Relaxation rate of a birth–death process with self-repressed production

A count n = 0, 1, 2, … rises by one at rate b(n) = 4n/(n + 6) + 40/(n + 5) (saturating self-activation + self-repressed production) and falls by one at rate d(n) = n (decay). Bound the generator's gap Δ, with no cut-off on n.

Bounds are rounded outwards (lower ones down, upper ones up), and the constant B in Hardy's inequality is rounded up. Percentages come from the printed bounds.

For any observable f, the differences f(n+1) − f(n) decay under a tridiagonal matrix whose row n is −d(n), a(n) = b(n) + d(n+1), −b(n+1). Constants drop out, so its lowest level is Δ. A positive trial vector with successive ratios v(n) gives Chen's Barta-type bound Δ ≥ inf κ(n), κ = a(n) − d(n)/v(n−1) − b(n+1)v(n).
With v = 1, κ = (n³ + 18n² + 123n + 370)/[(n + 6)(n + 5)(n + 7)], and runs 37/21, 32/21, 29/21, 58/45, 1.23, 13/11, …. Its infimum is the limit n → ∞, so Δ ≥ 1.
With v = 51/50, κ = (25n⁴ + 1623n³ + 23381n² + 145653n + 432990)/[1275(n + 6)(n + 5)(n + 7)], and runs 1.62, 1.41, 1.29, 1.23, 1.19, 1.17, 1.16, 1.15, 1.16, 1.16, …. Its least value is at n = 7, so Δ ≥ 1.15.

From π(n+1)/π(n) = b(n)/d(n+1), the equilibrium π runs 0.0015, 0.012, 0.042, 0.094, 0.149, 0.180, 0.174, 0.140, 0.096, 0.057, 0.030, 0.014, 0.0060, 0.0023, …, with median 6. Hardy's inequality gives Δ ≥ 1/(4B), where B is the largest product of a tail's probability and the resistance Σ1/(πb) between it and the median. From the unrounded π, the largest on each side are 0.2978 × 2.068 for n ≤ 4 and 0.2076 × 2.315 for n ≥ 8. So Δ ≥ 1/(4 × 0.616) ≥ 0.405.

To force κ ≥ x, take p(n) = b(n+1)v(n) from the pivots p(n) = a(n) − x − b(n)d(n)/p(n−1):
n | b | d | a | p at x = 1.17, rounded down | at 1.19, up
0 | 8 | 0 | 9 | 7.83 | 7.81
1 | 152/21 | 1 | 194/21 | 7.14 | 7.13
2 | 47/7 | 2 | 68/7 | 6.66 | 6.65
3 | 19/3 | 3 | 31/3 | 6.31 | 6.29
4 | 272/45 | 4 | 497/45 | 6.04 | 6.02
5 | 64/11 | 5 | 130/11 | 5.83 | 5.8
6 | 62/11 | 6 | 139/11 | 5.66 | 5.62
7 | 214/39 | 7 | 526/39 | 5.53 | 5.47
8 | 488/91 | 8 | 1307/91 | 5.43 | 5.33
9 | 184/35 | 9 | 534/35 | 5.37 | 5.2
10 | 31/6 | 10 | 97/6 | 5.37 | 5.05
11 | 173/34 | 11 | 581/34 | 5.49 | 4.82
12 | 256/51 | 12 | 919/51 | 5.87 | 4.34
13 | 848/171 | 13 | 3242/171 | 6.8 | 2.92
14 | 466/95 | 14 | 1891/95 | – | −4.8
As p(13) ≥ (4/3)b(14), continue with v = 4/3. Then κ(14 + j) − 1.17 ≥ (75j⁴ + 5099j³ + 124265j² + 1255101j + 4211220)/[300(j + 20)(j + 19)(j + 21)] ≥ 0, so Δ ≥ 1.17. The pivot −4.8 shows that a finite block has a level at or below 1.19, so Δ ≤ 1.19.

The same two tests, with x optimized:
pivots kept | tail v | Δ ≥ | Δ ≤ | width over the best upper bound | seconds
3 | 51/50 | 1.154 | 4.80 | 309% | 0.2
6 | 51/50 | 1.154 | 2.33 | 99.7% | 0.2
9 | 51/50 | 1.163 | 1.47 | 26% | 0.2
11 | 51/50 | 1.17950 | 1.267 | 7.4% | 0.2
14 | 51/50 | 1.17978 | 1.1879 | 0.69% | 0.2
17 | 51/50 | 1.17985 | 1.18020 | 0.030% | 0.2
20 | 51/50 | 1.17986 | 1.17987 | <0.001% | 0.2

So 1.17986 ≤ Δ ≤ 1.17987, a width of under 0.001% of the upper bound. Hardy reaches 34% of that bound, and v = 51/50 reaches 97%. The test function n has ⟨b⟩/Var n ≈ 5.77/4.88, about 1.00 times that bound (uncertified).